Bounds on the charge gap of quinoxaline in the Pariser–Parr–Pople model

The molecule is C₈H₆N₂, with the SMILES c1ccc2nccnc2c1. Its 10 heavy atoms, numbered in that order, have one π orbital each, and the 11 bonds are 1–2–…–10, 1–10 and 4–9. The Hamiltonian is H = −t Σ hᵢⱼ + Σ εᵢnᵢ + U Σ nᵢ↑nᵢ↓ + Σ Vᵢⱼ(nᵢ − 1)(nⱼ − 1), where hᵢⱼ = Σσ (c†ᵢσ cⱼσ + h.c.) hops along a bond. Here t = 2.4 eV and U = 8 eV. The site energy εᵢ is −2 eV on nitrogens 5 and 8, and 0 elsewhere. The geometry is idealized as flat, with bonds of 1.4 Å and regular rings. The last sum has each pair of atoms once. At r Å apart, Vᵢⱼ is the screened form U/(2√(1 + 0.6117r²)) rounded to 0.01 eV, which at the shortest distances gives 2.70 eV at 1.40 Å, 1.87 eV at 2.42 Å and 1.66 eV at 2.80 Å.

E(N) is the lowest energy of this finite lattice model with N π electrons and any spin. We bound Δ = E(11) + E(9) − 2E(10), the model's ionization energy less its electron affinity.

Bounds are rounded outwards (lower ones down, upper ones up). Differences and percentages come from the printed numbers.

The Hückel levels are −6.0385, −4.1476, −4.1062, −2.4000, −1.9786, 0.6442, 2.4000, 2.7420, 3.6193 and 5.2655 eV, so 10 free electrons close a shell below a gap of 2.6228 eV. Atom by atom, the frontier orbitals are (0.30, −0.30, −0.54, −0.15, 0.27, 0.15, −0.15, −0.27, 0.15, 0.54) at −1.9786 eV and (0.22, 0.22, −0.28, −0.15, 0.47, −0.37, −0.37, 0.47, −0.15, −0.28) at 0.6442 eV. The interaction alone is least for occupations such as 1111111110, 1111111111 and 2111111111, with 9, 10 and 11 electrons.

energy | N = 9 | N = 10 | N = 11 | second difference
free electrons | −35.3632 | −37.3418 | −36.6976 | 2.6228
least interaction energy | 0 | 0 | 8 | 8
best determinant found (upper bounds) | −24.666 | −23.551 | −17.860 | 4.576
Lanczos vector (upper bounds) | −26.332 | −25.526 | −19.501 | 5.219

The Lanczos vectors have spins 1/2, 0 and 1/2. To prove Δ > 0, lower bounds on E(9) and E(11) must add up to more than 2×(−25.526) = −51.052 eV. For each N we minimize ⟨H⟩ over moments for which ⟨A†B⟩ is a positive semidefinite matrix and ⟨A†(Σnᵢ − N)⟩ = 0, averaging over the symmetry (1↔2, 3↔10, 4↔9, 5↔8, 6↔7), and verify the dual solution in interval arithmetic. For N = 9 and 11 every multiplet has a member with total Sᶻ = ½, so that is fixed too. Rung 0 draws A and B from 1, cᵢσ, nᵢ, nᵢ↑nᵢ↓, cᵢ↑cᵢ↓ and the spins Sᵢ, and each later rung adds a family, all together with adjoints, spin-rotated images and i ↔ j.

rung | added | most moments | seconds | E(9) ≥ | E(10) ≥ | E(11) ≥ | Δ ≥ | Δ ≤
0 | – | 325 | 0.5 | −35.759 | −36.840 | −28.995 | −13.702 | 27.847
1 | nᵢ↓cᵢ↑ on the 10 atoms | 465 | 0.9 | −29.173 | −27.832 | −22.101 | −0.222 | 9.831
2 | c†ᵢσ cⱼσ′ and cᵢσ cⱼσ′ on the 11 bonds | 1365 | 12 | −28.087 | −26.894 | −20.997 | 1.968 | 7.955
3 | Sᶻᵢcⱼ↑ + S⁻ᵢcⱼ↓ on the 11 bonds | 1889 | 19 | −27.488 | −26.278 | −20.461 | 3.103 | 6.723
4 | nᵢcⱼ↑ on the 11 bonds | 2769 | 47 | −27.286 | −26.112 | −20.257 | 3.509 | 6.391
5 | c†ⱼ↓cᵢ↑cᵢ↓ on the 11 bonds | 3963 | 97 | −27.141 | −26.012 | −20.137 | 3.774 | 6.191

Rung 2 is the first to prove Δ > 0. By the last, 10 electrons are favoured over both 9 and 11 for every chemical potential between −25.526 + 27.141 = 1.615 and −20.137 + 25.526 = 5.389 eV. From rung 3 on, the interaction provably widens the free gap of 2.6228 eV. The last brackets on the three energies are 0.809, 0.486 and 0.636 eV wide, which makes that on Δ 2.417 eV wide, or 46% of the trial states' |Δ|.

Rung 4 gives these bounds when it is told less about the sector.

rung 4 with | E(9) ≥ | E(10) ≥ | E(11) ≥ | Δ ≥ | Δ ≤
no condition on Sᶻ | −27.503 | −26.112 | −20.473 | 3.076 | 6.391
only ⟨Σnᵢ⟩ = N | −27.503 | −26.112 | −20.473 | 3.076 | 6.391

These are some of the last rung's uncertified moments, with the symmetry-averaged trial states' in brackets.

moment | N = 9 | N = 10 | N = 11
⟨n₁⟩ | 0.878 (0.884) | 0.989 (0.991) | 1.073 (1.064)
⟨n₃⟩ | 0.847 (0.782) | 0.991 (0.995) | 1.088 (1.083)
⟨n₄⟩ | 0.888 (0.926) | 0.954 (0.956) | 0.999 (0.977)
⟨n₅⟩ | 1.054 (1.060) | 1.142 (1.140) | 1.305 (1.343)
⟨n₆⟩ | 0.833 (0.847) | 0.925 (0.919) | 1.036 (1.033)
Σ⟨nᵢ↑nᵢ↓⟩ | 1.214 (1.365) | 1.685 (1.773) | 2.266 (2.406)